Relaxation rate of a facilitated spin chain

In equilibrium the sites of an infinite chain independently hold 0 or 1, with probabilities 1/5 and 4/5. Site i is redrawn at rate 1 if at least one of the sets {i + 2}, {i − 1, i + 1} and {i − 1, i + 3} holds only 1's, and is frozen otherwise. Bound the generator's gap Δ.

All bounds are rounded outwards (lower ones down, upper ones up). The percentage width comes from the printed bounds, as does the percentage after “at least”, which is rounded down.

Minus the generator is H = Σhᵢ, where hᵢ = g(1 − average over site i), and the rate g depends on the context, which is written with a dot for that site. A site with 111 on its right is always mobile, so that string can spread to free any site, and only constants are invariant.

On 2 free sites (in parentheses) between fixed ones, the nonzero blocks of H are
0(00,01)010 (and 5 more with this spectrum): [[4,−4], [−1,1]]/5, eigenvalues 0, 1
0(00,01,10,11)100 (and 3 more with this spectrum): [[4,0,−4,0], [0,4,0,−4], [−1,0,5,−4], [0,−1,−1,2]]/5, characteristic polynomial x(x − 1)(5x² − 10x + 4), eigenvalues 0, (5 − √5)/5, 1, (5 + √5)/5
0(00,01,10,11)110 (and 5 more with this spectrum): [[8,−4,−4,0], [−1,5,0,−4], [−1,0,5,−4], [0,−1,−1,2]]/5, eigenvalues 0, 1 (×2), 2
1(01,10,11)001: [[4,0,−4], [0,4,−4], [−1,−1,2]]/5, eigenvalues 0, 4/5, 6/5

On 3 free sites, the slowest blocks of H are
0(000,001,010,011,100,101,110,111)010 (and 3 more with this spectrum): [[4,−4,0,0,0,0,0,0], [−1,5,0,0,0,−4,0,0], [0,0,4,−4,0,0,0,0], [0,0,−1,5,0,0,0,−4], [0,0,0,0,8,−4,−4,0], [0,−1,0,0,−1,6,0,−4], [0,0,0,0,−1,0,5,−4], [0,0,0,−1,0,−1,−1,3]]/5, characteristic polynomial x(x − 1)²(5x² − 10x + 4)(25x³ − 100x² + 115x − 32), eigenvalues 0, 0.409, (5 − √5)/5, 1 (×2), (5 + √5)/5, …
1(000,001,010,011,100,101,110,111)010 (and 1 more with this spectrum): [[4,−4,0,0,0,0,0,0], [−1,5,0,0,0,−4,0,0], [0,0,8,−4,0,0,−4,0], [0,0,−1,5,0,0,0,−4], [0,0,0,0,8,−4,−4,0], [0,−1,0,0,−1,6,0,−4], [0,0,−1,0,−1,0,6,−4], [0,0,0,−1,0,−1,−1,3]]/5, characteristic polynomial x(x − 1)(625x⁶ − 5000x⁵ + 15975x⁴ − 25940x³ + 22400x² − 9640x + 1584), eigenvalues 0, 0.420, 0.852, 1, 1.14, …

A short certificate, checked exactly, is M = 0.29{h₁,h₂} + 0.3{h₂,h₃} + 0.41{h₃,h₄} + 0.65{h₁,h₃} + 0.35{h₂,h₄} + {h₁,h₄} + ΣᵢΣ_P aᵢ(P) Pᵢ ≥ 0, where h = ΣP, with one projector P for each context:
context | a₁, a₂, a₃, a₄ | 1 − Σa
0·010 | 0.08, 0.15, 0.17, 0.19 | 0.41
0·011 | 0.2, −0.05, 0.22, 0.22 | 0.41
0·110 | 0.45, 0.1, 0.2, −0.16 | 0.41
0·111 | 0.6, 0.2, 0.1, −0.31 | 0.41
1·001 | 1.3, −0.35, −0.5, 0.14 | 0.41
1·010 | 0.1, 0.2, 0.25, 0.04 | 0.41
1·011 | 0.3, 0, 0.25, 0.04 | 0.41
1·100 | 0.01, 0.18, 0.25, 0.15 | 0.41
1·101 | −0.62, 0.3, 0.75, 0.16 | 0.41
1·110 | 0.1, 0.05, 0.35, 0.09 | 0.41
1·111 | 0.2, −0.02, 0.27, 0.14 | 0.41
The anticommutators have total weight 1 at each distance up to 3, as in H², and farther terms commute and have products ≥ 0. So the translates of M add up to at most H² − 0.41H, and Δ ≥ 0.41.

Upper bounds. A test function Σₓe^(ikx)uₓ gives Δ ≤ f/S, its Dirichlet form over its variance, per site. Below, [w] is 1 where the string w occurs and 0 elsewhere. For u = [0] at k = 0, f sums probability × rate × |change|² over one direction of each move that contributes: (1→0)01 16/125 × 1/5 × 1; (1→0)11 64/125 × 1/5 × 1; 1(1→0)001 64/3125 × 1/5 × 1; 1(1→0)10 64/625 × 1/5 × 1. S is the Fourier sum of the covariances at all distances, and both come from unrounded values. The best few distinct bounds from each length of string, with k the best multiple of π/2 or π/3 for each u:
u | mean | covariance at distance 0, 1, … | k | S | f | Δ ≤
[0] | 1/5 | 4/25 | 0 | 4/25 | 2384/15625 | 596/625
[01] | 4/25 | 84/625, −16/625 | π | 116/625 | 592/3125 | 148/145
[11] | 16/25 | 144/625, 64/625 | 0 | 272/625 | 7104/15625 | 444/425
[101] | 16/125 | 0.112, −256/15625, 64/15625 | π | 2384/15625 | 2448/15625 | 153/149
[111] | 64/125 | 0.250, 0.147, 0.0655 | 0 | 2112/3125 | 59776/78125 | 934/825
[0000] | 1/625 | 0.00160, 0.000317, 24/390625, 4/390625 | 0 | 928/390625 | 192/78125 | 30/29
[00000] | 1/3125 | 0.000320, 0.0000639, 0.0000127, 2.46×10⁻⁶, … | 0 | 0.000479 | 0.000492 | 1.03
[000000] | 1/15625 | 0.0000640, 0.0000128, 2.56×10⁻⁶, 5.08×10⁻⁷, … | 0 | 23424/244140625 | 192/1953125 | 125/122
Optimizing u on 2, 3, 7, 9 sites (2, 4, 64, 256 parameters, 0.7 s) gives Δ ≤ 0.945, 0.926, 0.694, 0.663 at k = 0.

Lower bounds. Let εₘ be the least nonzero level of m consecutive terms with the worst fixed boundary. Terms more than 3 apart commute, so their products are ≥ 0, and ‖h‖ ≤ 1. Squaring the block and adding its translates, as Knabe did, then gives Δ ≥ (mεₘ − 3²)/(m − 3), which no length below makes positive. More flexibly, a semidefinite program makes Σᵢⱼhᵢhⱼ/(m − |i − j|) − γΣhᵢ/m + Y⊗1 − 1⊗Y ≥ 0 on the block, where Y acts on the excited states of m − 1 terms, within each class of strings that they connect. Over all translates Y cancels and only distant products are missing, so H² ≥ γH and Δ ≥ γ.
m | largest matrix | εₘ ≥ | that boundary | unknowns in Y | γ | seconds
4 | 16 | 0.3472 | 0…010 | 379 | 0.548 | 0.2
5 | 32 | 0.4086 | 0…000 | 1642 | 0.552 | 2
6 | 64 | 0.4086 | 0…000 | 6826 | 0.552 | 54
7 | 128 | 0.4086 | 0…000 | – | not run | 0.2
8 | 256 | 0.4086 | 0…000 | – | not run | 0.6

What mattered at m = 5. Each version of that inequality is limited by a worst block state (uncertified), whose products at distance 0, 1, … add up to about the best γ, in units of its energy. With Y = 0 it has ≈0, 21, 12, 1, 66% of its energy on successive terms (averaged over degenerate states), whereas Y forces equal shares.
version | % of its energy in the leading contexts | products by distance | γ
Y = 0 | 0·010: 43, 0·011: 33, 1·001: 19, 1·010: 2, the rest: 3 | 1.000, 0.265, −0.362, −0.792, ≈0 | 0.111
no products beyond distance 3 | 1·100: 50, 1·010: 32, 0·010: 8, 1·110: 8, the rest: 2 | 1.000, −0.447, ≈0, ≈0 | 0.552
full | 1·100: 50, 1·010: 32, 0·010: 8, 1·110: 8, the rest: 2 | 1.000, −0.447, ≈0, ≈0, ≈0 | 0.552

So 0.552 ≤ Δ ≤ 0.663, a width of 17% of the upper bound. The level ε₈ ≤ 0.4087, with 24, 24, 52, ≈0, ≈0, ≈0, ≈0, ≈0% of its energy on successive terms (averaged over its degenerate states), lies at least 25% below Δ: the ends put it inside the bulk gap.